Error bounds on the π population of N4 in 1H-tetrazole

1H-Tetrazole, CH₂N₄, is the planar ring NH–N–N–N–CH, numbered 1 to 5 in that order. The ring atoms lie on a circle in the yz plane, with z pointing from its centre to N1 and numbers increasing from +z towards +y, and outside bonds are radial. It has N1–N2 = 1.33, N2–N3 = 1.29, N3–N4 = 1.36, N4–C5 = 1.31, C5–N1 = 1.36, N–H = 1.01 and C–H = 1.09 Å. Ĥ is the Coulomb Hamiltonian of 6 π electrons (30 more are frozen) in 5 orbitals: π₁² π₂² π₃² of Hartree–Fock (RHF) in cc-pVDZ, and the 2 virtual π combinations closest to the STO-3G space. Its rounded integrals define a finite-basis problem, not the continuum one. Energies are in mEh, with totals counted from E(RHF) = −256.773 Eh. The Fock levels are π₁ −675 (35% on N1), π₂ −454 (43% on N1), π₃ −413 (34% each on C5 and N2), π₄ 208 (39% on N2) and π₅ 269 (40% on N4). Percentages are uncertified weights of orbitals on atoms and, below, of vectors in excitations i → a of the RHF determinant (only the largest are listed).

ψ is the lowest of 50 ¹A′ states (in Cs), and A is the π population of N4, the number of electrons in its atomic orbital. Operators are projected on these states. Atomic orbitals are the valence STO-3G functions, projected on the active orbitals and Löwdin-orthogonalized. Enclose ⟨A⟩ in ψ from the means E, a and standard deviations σ, Δ of Ĥ, A in trial states φ: the normalized Møller–Plesset wavefunctions through a given order. A sharp floor under the second level may be used. Bounds are rounded outwards. Widths are taken from the printed bounds; other table entries, intermediate steps and diagnostics use unrounded values.

As an exception, ratios quoted in the text come from the printed numbers. Bounds on sin θ and the margin after ± are rounded up, and the worst-case cos θ down.

The one-electron matrix of A has the rounded eigenvalues 0 (×4), 1. Filling the unrounded ones from either end with 3 pairs gives A₋ = 0 ≤ A ≤ A₊ = 2. Shell by shell, RHF gives 2×0.1141 (π₁) + 2×0.2730 (π₂) + 2×0.2122 (π₃) ≈ 1.199. The determinant's Δ² = 2×0.330² (π₂ → π₅) + 2×0.291² (π₃ → π₅) + 2×0.213² (π₁ → π₅) + … ≈ 0.693², and its σ² = 232² is 15% π₃² → π₅², 15% π₃² → π₄² and 13% π₂ π₃ → π₄ π₅. The second ¹A′ level (35% π₂ → π₄), rounded down, is β = 256. A verified Cholesky factorization of Ĥ − β plus a rank-one term proves that only ψ lies below it (this step needs the whole matrix, and is not timed below).

Write ψ = φ cos θ + χ sin θ, with χ ⊥ φ. Any admixture of levels above β adds to the spread of φ's energy, so (Temple, Eckart) tan θ ≤ σ/(β − E), which for order 1 is 95.51/(256 + 50.5): at worst, sin θ = 0.2976 and cos θ = 0.9546. If B ⪰ 0 has mean b in φ, Cauchy–Schwarz gives ⟨B⟩ ≥ ⟨ψ|B|φ⟩²/b ≥ (b cos θ − Δ sin θ)²/b for a positive bracket (Weinhold). Here a = 1.197 and Δ = 0.6384. For B = A the bracket is 1.197×0.9546 − 0.6384×0.2976 = 0.953, so ⟨A⟩ ≥ 0.953²/1.197 ≈ 0.75. For B = 2 − A the bracket is 0.803×0.9546 − 0.6384×0.2976 = 0.577, so ⟨A⟩ ≤ 2 − 0.577²/0.803 ≈ 1.59. Without Δ, the bound a ± (A₊ − A₋) sin θ = 1.197 ± 0.596 is 1.4 times as wide.

The same steps for each trial state, with the milliseconds taken to find it, give:
φ | dimension | ms | E | σ | a | Δ | sin θ ≤ | lower | upper
RHF | 1 | <0.1 | 0.0 | 232 | 1.199 | 0.693 | 0.672 | 0.14 | 1.98
order 1 | 28 | <0.1 | −50.5 | 95.5 | 1.197 | 0.638 | 0.298 | 0.75 | 1.59
order 2 | 50 | <0.1 | −59.1 | 43.8 | 1.190 | 0.615 | 0.138 | 1.00 | 1.37
order 3 | 50 | <0.1 | −60.9 | 20.9 | 1.186 | 0.604 | 0.0658 | 1.10 | 1.27
order 4 | 50 | <0.1 | −61.3 | 10.1 | 1.183 | 0.599 | 0.0320 | 1.143 | 1.222
order 6 | 50 | 0.1 | −61.4 | 2.44 | 1.180 | 0.595 | 0.00769 | 1.171 | 1.190
order 8 | 50 | 0.2 | −61.4 | 0.571 | 1.1797 | 0.595 | 0.00180 | 1.1775 | 1.1819

The RHF value, 1.19884, is first excluded by order 6, and order 8 proves that correlation in this space lowers ⟨A⟩ by 0.0169 to 0.0214. The width at order 8 is 23% of 0.0193, the distance from RHF's 1.1988 to the uncertified true 1.1795.

Diagonalization (uncertified) gives E₀ = −61.39 and ⟨A⟩ = 1.17945, and locates the slack. For some of the trial states, the table compares the bound on sin θ that an exact E₀ would allow with the true value, and then shows what the error χ is made of and how much it changes ⟨A⟩:
φ | E − E₀ | Eckart's √((E − E₀)/(β − E₀)) | true sin θ | χ | unsigned cosine of χ and (A − a)φ | linear term, sin 2θ ⟨χ, Aφ⟩ | ⟨A⟩ − a
order 1 | 11 | 0.19 | 0.12 | 87% doubles | 0.11 | −0.017 | −0.018
order 2 | 2.3 | 0.085 | 0.054 | 76% doubles | 0.16 | −0.011 | −0.011
order 3 | 0.50 | 0.040 | 0.026 | 66% doubles | 0.20 | −0.0061 | −0.0062
order 4 | 0.11 | 0.020 | 0.013 | 57% doubles | 0.23 | −0.0035 | −0.0035
order 6 | 0.0067 | 0.0046 | 0.0032 | 46% doubles | 0.26 | −0.00097 | −0.00097

At order 2, the bound on sin θ is 2.6 times the truth: it allows for an error only 317 above E₀, while the root-mean-square excitation is 805. For order 2, (A − a)φ is 96% singles and χ mainly doubles, and taking the two as parallel overstates the linear term 6.2-fold.

With order 8's sin θ ≤ 0.00180, the same quantity at some other places is bounded too:
place | range | RHF | a | Δ | lower | upper
N1 | [0, 2] | 1.5703 | 1.5700 | 0.541 | 1.5680 | 1.5720
N2 | [0, 2] | 1.1418 | 1.1396 | 0.588 | 1.1375 | 1.1418
N3 | [0, 2] | 1.1246 | 1.1218 | 0.584 | 1.1196 | 1.1239
C5 | [0, 2] | 0.9645 | 0.9890 | 0.610 | 0.9867 | 0.9912

This proves the order C5 < N3 < N2 < N4 < N1.